Two electrons in a cavity of radius 5, lowest ³Pᵉ state: a lower bound from the local energy, built term by term

Electrons 1 and 2 move around a fixed centre. Their distances from it are a and b, and from each other u, and ∇ acts on the coordinates of both. A hard wall confines them to a ≤ 5 and b ≤ 5. E is the lowest level with orbital angular momentum 1 and even parity. In atomic units
  H = −∇²/2 + V, with V = 1/u.
A large variational calculation gives E ≈ 1.063334 (computed). The task is to prove a lower bound without a basis set.

The configurations are |a − b| ≤ u ≤ a + b, with a ≤ 5 and b ≤ 5. The cosines of the triangle's angles at 1, 2 and the centre are c₁ = (a² + u² − b²)/(2au), c₂ = (b² + u² − a²)/(2bu) and c = (a² + b² − u²)/(2ab). The Cartesian coordinates x₁, y₁, x₂, y₂ are measured from the centre. The lowest state with angular momentum 0 about the z axis is unique and has no nodes beyond those that its symmetry forces, so it is χ times a function of a, b and u that is symmetric in a and b, where χ = x₁y₂ − y₁x₂. As ∇²χ = 0, ∇²(χf) = χΔf, where Δf = ∇²f + 2∇χ·∇f/χ. Then
  |∇a|² = 1, |∇b|² = 1, |∇u|² = 2, ∇a·∇b = 0, ∇a·∇u = c₁, ∇b·∇u = c₂, Δa = 4/a, Δb = 4/b, Δu = 8/u.

The local energy of φ = χ exp(−S) is
  W = Hφ/φ = V + ΔS/2 − |∇S|²/2.
For any state ψ of this form, integration by parts gives ⟨ψ|H − W|ψ⟩ = ∫|∇ψ − ψ∇φ/φ|²/2 ≥ 0, so E ≥ inf W (Barta's inequality). Here S must be finite inside the region. It may have cusps, but no kink across a surface, which would add a delta function to W. W is concave in the coefficients of S, so optimizing them is a convex problem with one constraint for each configuration, and only a few constraints are active. Adding a multiple of f to S changes W at the rate Δf/2 − ∇S·∇f. It can raise the best bound by at most its coefficient times the sum of these rates, weighted by the active constraints' Lagrange multipliers. Limits are for ε → 0⁺. Where W diverges, the constraint is that its leading coefficient is not negative, and the rates are those of that coefficient. The rates use the printed coefficients. Multipliers and optimized values are only computed. The multipliers add up to 1, apart from those where W diverges, and negligible ones are left out. “Proved” means that W ≥ the bound, with its denominators cleared, was verified rigorously for all configurations by Bernstein subdivision. Proved bounds are rounded down, and the gaps and their percentages come from the bounds and E as printed.

Start with S = αu + β(ln(25 − a²) + ln(25 − b²)), for which
  W = (4α + 1)/u − α² − 5β/(25 − a²) + 2αβac₁/(25 − a²) − 2(β² + β)a²/(25 − a²)² − 5β/(25 − b²) + 2αβbc₂/(25 − b²) − 2(β² + β)b²/(25 − b²)².
With β = −1 and α = 0.1, E ≥ 0.74 is proved, which leaves a gap of 0.32 to the computed E.
At the optimum, the active constraints are:
  (1) a = 2.57, b = 2.57, u = 5.14 (in line on opposite sides of the centre): multiplier 1
  (2) a = 5 − ε, b = 2 − ε, u = 3 (electron 1 at the wall, in line on the same side of the centre): ε²W → −β²/2 − β/2, multiplier 0.81
Constraint (1) lies on a = b, u = 2b, where
  W = (4α + 1)/(2b) − 10β/(25 − b²) − 4βb²/(25 − b²)² − (α − 2βb/(25 − b²))².

Each new term comes from a scan of simple ones, with constants sized from the variational wave function. Every candidate in turn is added, with all the coefficients roughly optimized, and one is picked by how much of the gap it closes, with a penalty for a long Δf. The other candidates shown are sampled afterwards, favouring those that gain, but leaving out any that beat it or nearly tie. Pairs of the candidates shown are tried too, though some may be skipped. A pair is kept only if it looks clearly better than those tried that include the term picked and have no tiny coefficient. The search also tries dropping a term that it added earlier, or changing any constant in it. These tries are reported only when they are adopted.

Round 1. About 150 candidates are tried for a term γf, including these:
  f = b²/(20 + a + u)² + a²/(20 + b + u)². It makes εW → −2γ/1331 at a = 2 + ε, b = ε, u = 2, so γ ≤ 0.
  f = ln(100 + a² + b² + u²), Δf = 4(1000 + 9a² + 9b² + 6u²)/(100 + a² + b² + u²)².
  f = abu, Δf = 8ab/u + 4au/b + 4bu/a + 2ac₂ + 2bc₁. It makes εW → 8γ at a = 2 + ε, b = ε, u = 2, so γ ≥ 0.
  f = 1/(20 + a + u) + 1/(20 + b + u), Δf = −4/(a(20 + a + u)²) − 8/(u(20 + a + u)²) + 2(3 + 2c₁)/(20 + a + u)³ − 4/(b(20 + b + u)²) − 8/(u(20 + b + u)²) + 2(3 + 2c₂)/(20 + b + u)³. It makes εW → −γ/242 at a = 2 + ε, b = ε, u = 2, so γ ≤ 0.
  f = a² + b², Δf = 20.
With all the coefficients optimized again:
  f | rates at (1), (2) | weighted sum | best γ | bound
  b²/(20 + a + u)² + a²/(20 + b + u)² | 0.0068, 0 | 0.0068 | no gain (meaning under about 1% of what is left to gain)
  ln(100 + a² + b² + u²) | 0.047, 0 | 0.047 | 3.4 | 0.89
  abu | 16, 0 | 16 | 0.0068 | 0.85
  1/(20 + a + u) + 1/(20 + b + u) | −0.00062, 0 | −0.00062 | −190 | 0.84
  a² + b² | 6.1, 0 | 6.1 | 0.047 | 1.02
Keep a² + b², so that S = αu + β(ln(25 − a²) + ln(25 − b²)) + γ(a² + b²).
With γ = 0.047, β = −1 and α = −0.1, E ≥ 1.019 is proved, which leaves a gap of 0.044.
At the optimum, the active constraints are:
  (1) a = 3.38, b = 3.38, u = 4.56 (85° apart as seen from the centre): multiplier 1
  (2) a = 5 − ε, b = 2 − ε, u = 3 (electron 1 at the wall, in line on the same side of the centre): ε²W → −β²/2 − β/2, multiplier 0.49
Constraint (1) lies on a = b, where
  W = −α²(4b² − u²)/(4b²) + (4α + 1)/u + 10γ − 10β/(25 − b²) − 4βb²/(25 − b²)² − (0.5αu/b + 2γb − 2βb/(25 − b²))².

Round 2. About 140 candidates are tried for a term δf, including these:
  f = a⁴ + b⁴, Δf = 28a² + 28b².
  f = au/(10 + a + b + u) + bu/(10 + a + b + u). It makes εW → 12δ/49 at a = 2 + ε, b = ε, u = 2, so δ ≥ 0.
  f = ln(30 + a²) + ln(30 + b²), Δf = 10/(30 + a²) − 4a²/(30 + a²)² + 10/(30 + b²) − 4b²/(30 + b²)².
  f = au/(3 + a + b + u) + bu/(3 + a + b + u). It makes εW → 20δ/49 at a = 2 + ε, b = ε, u = 2, so δ ≥ 0.
One more from the sample is left out, because its weighted sum of rates is unreliable.
With all the coefficients optimized again:
  f | rates at (1), (2) | weighted sum | best δ | bound
  a⁴ + b⁴ | 89, 0 | 89 | 0.00018 | 1.0364
  au/(10 + a + b + u) + bu/(10 + a + b + u) | −0.050, 0 | −0.05 | no gain
  ln(30 + a²) + ln(30 + b²) | −0.029, 0 | −0.029 | −0.66 | 1.0359
  au/(3 + a + b + u) + bu/(3 + a + b + u) | −0.080, 0 | −0.08 | no gain
Keep a⁴ + b⁴, so that S = αu + β(ln(25 − a²) + ln(25 − b²)) + γ(a² + b²) + δ(a⁴ + b⁴).
With δ = 0.00018, γ = 0.044, β = −0.997 and α = −0.11, E ≥ 1.035 is proved, which leaves a gap of 0.028.
At the optimum, the active constraints are:
  (1) a = 2.5, b = 2.5, u = 5 (in line on opposite sides of the centre): multiplier 0.618
  (2) a = 3.98, b = 3.98, u = 4.01 (60° apart as seen from the centre): multiplier 0.38
  (3) a = 4.9, b = 4.9, u = 2 (24° apart as seen from the centre): multiplier 0.002

Round 3. About 140 candidates are tried for a term ηf, including these:
  f = abu/(30 + a + b + u)². It makes εW → 2η/289 at a = 2 + ε, b = ε, u = 2, so on its own it needs η ≥ 0.
  f = u²/(10 + u), Δf = 20/(10 + u) − 16u/(10 + u)² + 4u²/(10 + u)³.
  f = (b − u)/(3 + a) + (a − u)/(3 + b), Δf = 4/(b(3 + a)) − 8/(u(3 + a)) − 4(b − u)/(a(3 + a)²) + 2c₁/(3 + a)² + 2(b − u)/(3 + a)³ + 4/(a(3 + b)) − 8/(u(3 + b)) − 4(a − u)/(b(3 + b)²) + 2c₂/(3 + b)² + 2(a − u)/(3 + b)³. It makes εW → 2η/5 at a = 2 + ε, b = ε, u = 2, so on its own it needs η ≥ 0.
  f = u²/(3 + a + b + u), Δf = 20/(3 + a + b + u) − 4u²/(a(3 + a + b + u)²) − 4u²/(b(3 + a + b + u)²) − 4u(4 + c₁ + c₂)/(3 + a + b + u)² + 4u²(2 + c₁ + c₂)/(3 + a + b + u)³. It makes εW → −8η/49 at a = 2 + ε, b = ε, u = 2, so η ≤ 0.
  f = u², Δf = 20.
With all the coefficients optimized again:
  f | rates at (1), (2), (3) | weighted sum | best η | bound
  abu/(30 + a + b + u)² | 0.00679, −0.0107, −0.111 | −0.000092 | no gain
  u²/(10 + u) | 0.074, 0.046, −0.50 | 0.062 | 0.18 | 1.0464
  (b − u)/(3 + a) + (a − u)/(3 + b) | 0.25, −0.17, −1.1 | 0.088 | 0.27 | 1.0463
  u²/(3 + a + b + u) | −0.098, 0.13, −0.048 | −0.011 | no gain
  u² | 2.3, 1.6, −6.1 | 2.0 | 0.0063 | 1.0477
Some of their pairs, including the one that looked best, as ηf + ζg:
  f | g | best η, ζ | bound
  u²/(10 + u) | (b − u)/(3 + a) + (a − u)/(3 + b) | 0.17, 0.14 | 1.0543
  u²/(10 + u) | u² | 0.061, 0.0048 | 1.0480
  (b − u)/(3 + a) + (a − u)/(3 + b) | u² | 0.19, 0.0035 | 1.0511
  abu/(30 + a + b + u)² | u² | 0.17, 0.0061 | 1.0477
Keep u²/(10 + u) and (b − u)/(3 + a) + (a − u)/(3 + b), so that S = αu + β(ln(25 − a²) + ln(25 − b²)) + γ(a² + b²) + δ(a⁴ + b⁴) + ηu²/(10 + u) + ζ((b − u)/(3 + a) + (a − u)/(3 + b)).
With ζ = 0.14, η = 0.166, δ = 0.00035, γ = 0.037, β = −0.99 and α = −0.156, E ≥ 1.054 is proved, which leaves a gap of 0.0093.
At the optimum, the active constraints are:
  (1) a = 2.87, b = 2.87, u = 4.53 (104° apart as seen from the centre): multiplier 0.85
  (2) a = 4.15, b = 4.15, u = 8.3 (in line on opposite sides of the centre): multiplier 0.08
  (3) a = 4.55, b = 4.55, u = 2.95 (38° apart as seen from the centre): multiplier 0.07
  (4) a = ε, b = ε, u = ε² (both at the centre, in the same direction from the centre): ε²W → 4α − 8ζ/3 + 1, multiplier 0.016

Round 4. About 110 candidates are tried for a term κf, including these:
  f = (a² − b²)²/(2 + u), Δf = 8a²/(2 + u) + 8b²/(2 + u) − 8(a² − b²)²/(u(2 + u)²) − 8ac₁(a² − b²)/(2 + u)² + 8bc₂(a² − b²)/(2 + u)² + 4(a² − b²)²/(2 + u)³.
  f = u².
  f = a²u² + b²u², Δf = 20a² + 20b² + 20u² + 8auc₁ + 8buc₂.
One more from the sample is left out, because its weighted sum of rates is unreliable.
With all the coefficients optimized again:
  f | rates at (1), (2), (3), (4) | weighted sum | best κ | bound
  (a² − b²)²/(2 + u) | 10, 13, 33, 0 | 12 | 0.00043 | 1.0580
  u² | 3.31, −37.0, 1.62, 0 | −0.033 | no gain
  a²u² + b²u² | 219, −1930, −213, 0 | 17 | no gain
Keep (a² − b²)²/(2 + u), so that S = αu + β(ln(25 − a²) + ln(25 − b²)) + γ(a² + b²) + δ(a⁴ + b⁴) + ηu²/(10 + u) + ζ((b − u)/(3 + a) + (a − u)/(3 + b)) + κ(a² − b²)²/(2 + u).
With κ = 0.0004, ζ = 0.1, η = 0.186, δ = 0.00029, γ = 0.0397, β = −0.9916 and α = −0.183, E ≥ 1.0577 is proved, which leaves a gap of 0.0056.
At the optimum, the active constraints are:
  (1) a = 3.63, b = 2.57, u = 5.33 (118° apart as seen from the centre): multiplier 0.79
  (2) a = 3.47, b = 0.91, u = 2.56 (in line on the same side of the centre): multiplier 0.17
  (3) a = 4.65, b = 4.65, u = 1.6 (20° apart as seen from the centre): multiplier 0.04
  (4) a = ε, b = ε, u = ε² (both at the centre, in the same direction from the centre): ε²W → 4α − 8ζ/3 + 1, multiplier 0.0027

Round 5. About 80 candidates are tried for a term νf, including these:
  f = (a² − b²)²/(10 + u), Δf = 8a²/(10 + u) + 8b²/(10 + u) − 8(a² − b²)²/(u(10 + u)²) − 8ac₁(a² − b²)/(10 + u)² + 8bc₂(a² − b²)/(10 + u)² + 4(a² − b²)²/(10 + u)³.
  f = ab/(a + b + u), Δf = (a³ − 3a²b + 3a²u − 3ab² + b³ + 3b²u)/(abu(a + b + u)).
  f = ab/(a + b), Δf = 4a/(b(a + b)) + 4b/(a(a + b)) − 6a/(a + b)² − 6b/(a + b)² + 4ab/(a + b)³.
  f = au + bu, Δf = 8a/u + 4u/a + 8b/u + 4u/b + 2c₁ + 2c₂.
  f = abu.
  f = u³, Δf = 36u.
  f = (b − u)²/(3 + a) + (a − u)²/(3 + b).
With all the coefficients optimized again:
  f | rates at (1), (2), (3), (4) | weighted sum | best ν | bound
  (a² − b²)²/(10 + u) | 1.5, −6.1, 15, 0 | 0.75 | 0.00028 | 1.0581
  ab/(a + b + u) | 0.017, 0.73, −1.7, −1 | 0.067 | 0.0022 | 1.0581
  ab/(a + b) | −0.021, 1.0, −1.4, 0 | 0.097 | 0.0029 | 1.0582
  au + bu | −0.27, 9.4, 7.4, 0 | 1.7 | 0.0021 | 1.0602
  abu | 4.3, 17, −2.5, 0 | 6.2 | 0.00044 | 1.0597
  u³ | 3.8, 38, 23, 0 | 10 | 0.000033 | 1.0582
  (b − u)²/(3 + a) + (a − u)²/(3 + b) | −0.27, −0.22, −5.5, 0 | −0.47 | −0.0059 | 1.0593
Keep au + bu, so that S = αu + β(ln(25 − a²) + ln(25 − b²)) + γ(a² + b²) + δ(a⁴ + b⁴) + ηu²/(10 + u) + ζ((b − u)/(3 + a) + (a − u)/(3 + b)) + κ(a² − b²)²/(2 + u) + ν(au + bu).
With ν = 0.002, κ = 0.0007, ζ = 0.01, η = 0.19, δ = 0.00021, γ = 0.0427, β = −0.9966 and α = −0.229, E ≥ 1.06 is proved, which leaves a gap of 0.0033.

So far, S = −0.229u − 0.9966(ln(25 − a²) + ln(25 − b²)) + 0.0427(a² + b²) + 0.00021(a⁴ + b⁴) + 0.19u²/(10 + u) + 0.01((b − u)/(3 + a) + (a − u)/(3 + b)) + 0.0007(a² − b²)²/(2 + u) + 0.002(au + bu)
gives E ≥ 1.06. The gap is 1.0% of the first one. Optimized, all the terms give 1.0602, and leaving out one that was added earlier would give:
  without a² + b²: 1.017
  without a⁴ + b⁴: 1.0509
  without u²/(10 + u): 1.0530
  without (b − u)/(3 + a) + (a − u)/(3 + b): 1.0601
  without (a² − b²)²/(2 + u): 1.0543

The search went further. Those steps are left out, as each gained little or was not proved, but they did lead to a better bound. The best one proved is E ≥ 1.0603, which leaves a gap of 0.0030, and comes from
  S = −0.2384u − 0.9958(ln(25 − a²) + ln(25 − b²)) + 0.0396(a² + b²) + 0.00025(a⁴ + b⁴) + 0.197u²/(10 + u) + 0.0008(a² − b²)²/(2 + u) + 0.0023(au + bu) + 0.05(ln(10 + a²) + ln(10 + b²)).